Three qubits on a chain with YY coupling, and two modes with bond and transverse coupling

With Pauli matrices X, Y, Z and untruncated oscillators a and b, in units of a's quantum,
H = 1.5(Z₁ + Z₂) + 3Z₃ + 0.25(Y₁Y₂ + Y₂Y₃) + a†a + b†b + 0.6(Y₁Y₂ − Y₂Y₃)(a + a†) + (0.15(X₁ + X₃) − 0.3X₂)(b + b†).
Bound the ground energy E from below, by sums of squares and by constraints on the ground state's moments.

Bounds are rounded outwards (lower ones down, upper ones up). Gaps and percentages come from the printed numbers.

H is real and commutes with Z₁Z₂Z₃(−1)^(b†b). A Ritz state with up to 8 quanta gives E ≤ −6.14594834, which is S ≈ 0.129 below the uncoupled level at −6.017. Dropping the squares A†A with A = 0.6(Y₁Y₂ − Y₂Y₃) + a and A†A with A = 0.15(X₁ + X₃) − 0.3X₂ + b leaves −0.855 + 1.5(Z₁ + Z₂) + 3Z₃ + 0.09(X₁X₂ + X₂X₃) + 0.25(Y₁Y₂ + Y₂Y₃) − 0.045X₁X₃ + 0.72Y₁Y₃, so E ≥ −6.9240, a gap of 6.0 S.

Any other squares A†A may be dropped too, if what remains acts on the qubits alone. Letting A combine a, a†, b, b† and qubit operators of the same symmetry gives −6.1490, closing 99.6% of that gap. No single further pair of terms, a Pauli operator times a lowering and a raising operator, gains much.

Pruned and rounded, such a certificate is H = R + Σ Qᵢⱼvᵢ†vⱼ, with Q positive semidefinite and given by its lower triangle:
v = (iX₁Y₂, iY₁X₂, Y₁Y₂, iY₂X₃, Y₂Y₃, a, a†),
Q = [0.276; 0.187, 0.128; 0.467, 0.318, 0.809; −0.512, −0.349, −0.871, 0.956; −0.512, −0.349, −0.877, 0.955, 0.959; 0.15, 0.102, 0.355, −0.279, −0.325, 0.909; 0.15, 0.102, 0.245, −0.279, −0.275, 0, 0.091].
v = (X₁, X₂, X₃, b),
Q = [0.024; −0.045, 0.091; 0.023, −0.045, 0.024; 0.15, −0.3, 0.15, 1].
Expanding reproduces H's terms with oscillators, here up to adjoints:
X₁b: 0.15
X₂b: −0.3
X₃b: 0.15
Y₁Y₂a: 0.355 + 0.245 = 0.6
Y₂Y₃a: −0.325 − 0.275 = −0.6
a†a: 0.909 + 0.091 = 1
b†b: 1
iX₁Y₂a: −0.15 + 0.15 = 0
iY₁X₂a: −0.102 + 0.102 = 0
iY₂X₃a: 0.279 − 0.279 = 0
What remains is R = −3.358 + 0.566Z₁ + 0.864Z₂ + 1.09Z₃ + 0.09(X₁X₂ + X₂X₃) + 0.25(Y₁Y₂ + Y₂Y₃) − 0.374Z₁Z₂ + 0.978X₁X₃ + 1.754Y₁Y₃ + 0.698Y₁Z₂Y₃, whose lowest eigenvalue gives E ≥ −6.264. This short version closes 85% of the first gap.

Allowing every A that is linear in the oscillators is the same as minimizing ⟨H⟩ over moments of degree 2 with all ⟨A†A⟩ ≥ 0, and gives −6.1459498. An eigenstate also has ⟨[H, O]⟩ = 0.
A ground state has ⟨O†[H, O]⟩ ≥ 0 as well, since O cannot lower its energy. The cases that limit the fourth moments are
O = a²: ⟨1.2(Y₁Y₂a†²a − Y₂Y₃a†²a) + 2a†²a²⟩ ≤ 0.
O = ab: ⟨0.15(X₁a†b†a + X₃a†b†a) − 0.3X₂a†b†a + 0.6(Y₁Y₂a†b†b − Y₂Y₃a†b†b) + 2a†b†ab⟩ ≤ 0.
O = b²: ⟨0.3(X₁b†²b + X₃b†²b) − 0.6X₂b†²b + 2b†²b²⟩ ≤ 0.

In the table O runs over the products whose commutator fits the degree, and ⟨Oᵢ†[H, Oⱼ]⟩ is a positive matrix. A row keeps the bound from a subset of its constraints if that came out higher.
constraints | moments | lower bound | gap/S | time
degree 2: squares | 251 | −6.1459498 | 1.1e-5 | 0.1 s
and [H, O] | 251 | −6.14594841 | 5.4e-7 | 0.1 s
and O†[H, O] | 251 | −6.14594841 | 5.4e-7 | 0.4 s
degree 4: squares alone | 1143 | −6.1459498 | 1.1e-5 | 4 s
and O†[H, O] for O = a², ab, b² | 1143 | −6.14594850 | 1.2e-6 | 4 s
and [H, O] | 1143 | −6.14594837 | 2.3e-7 | 6 s
and O†[H, O] | 1143 | −6.14594837* | 2.3e-7 | 40 s
*Proved, but the solver was too inaccurate to tell whether these constraints give more.
Squares of degree 4 alone gain nothing, as their quartic terms cannot cancel. The solver's residuals are bounded with the ground state's ‖aᵏψ‖ ≤ 1.2ᵏ and ‖bᵏψ‖ ≤ 0.6ᵏ, which follow from taking those powers for O. Maximizing ⟨H⟩ under the last row's constraints gives E ≤ −6.145867 with no trial state.

With ⟨H⟩ held below the Ritz bound, the sixth row encloses these moments of the equal mixture of ground states:
moment | first row's optimum (uncertified) | proved
⟨Z₁⟩ | −0.975 | [−0.9753, −0.9752]
⟨Z₂⟩ | −0.957 | [−0.9574, −0.9573]
⟨Z₃⟩ | −0.988 | [−0.9885, −0.9884]
⟨Y₁Y₂⟩ | −0.084 | [−0.0838, −0.0837]
⟨Y₂Y₃⟩ | −0.046 | [−0.0465, −0.0464]
⟨X₁b⟩ | −0.039 | [−0.0386, −0.0385]
⟨X₂b⟩ | 0.076 | [0.0758, 0.0759]
⟨X₃b⟩ | −0.023 | [−0.0228, −0.0227]
⟨Y₁Y₂a⟩ | −0.108 | [−0.1079, −0.1078]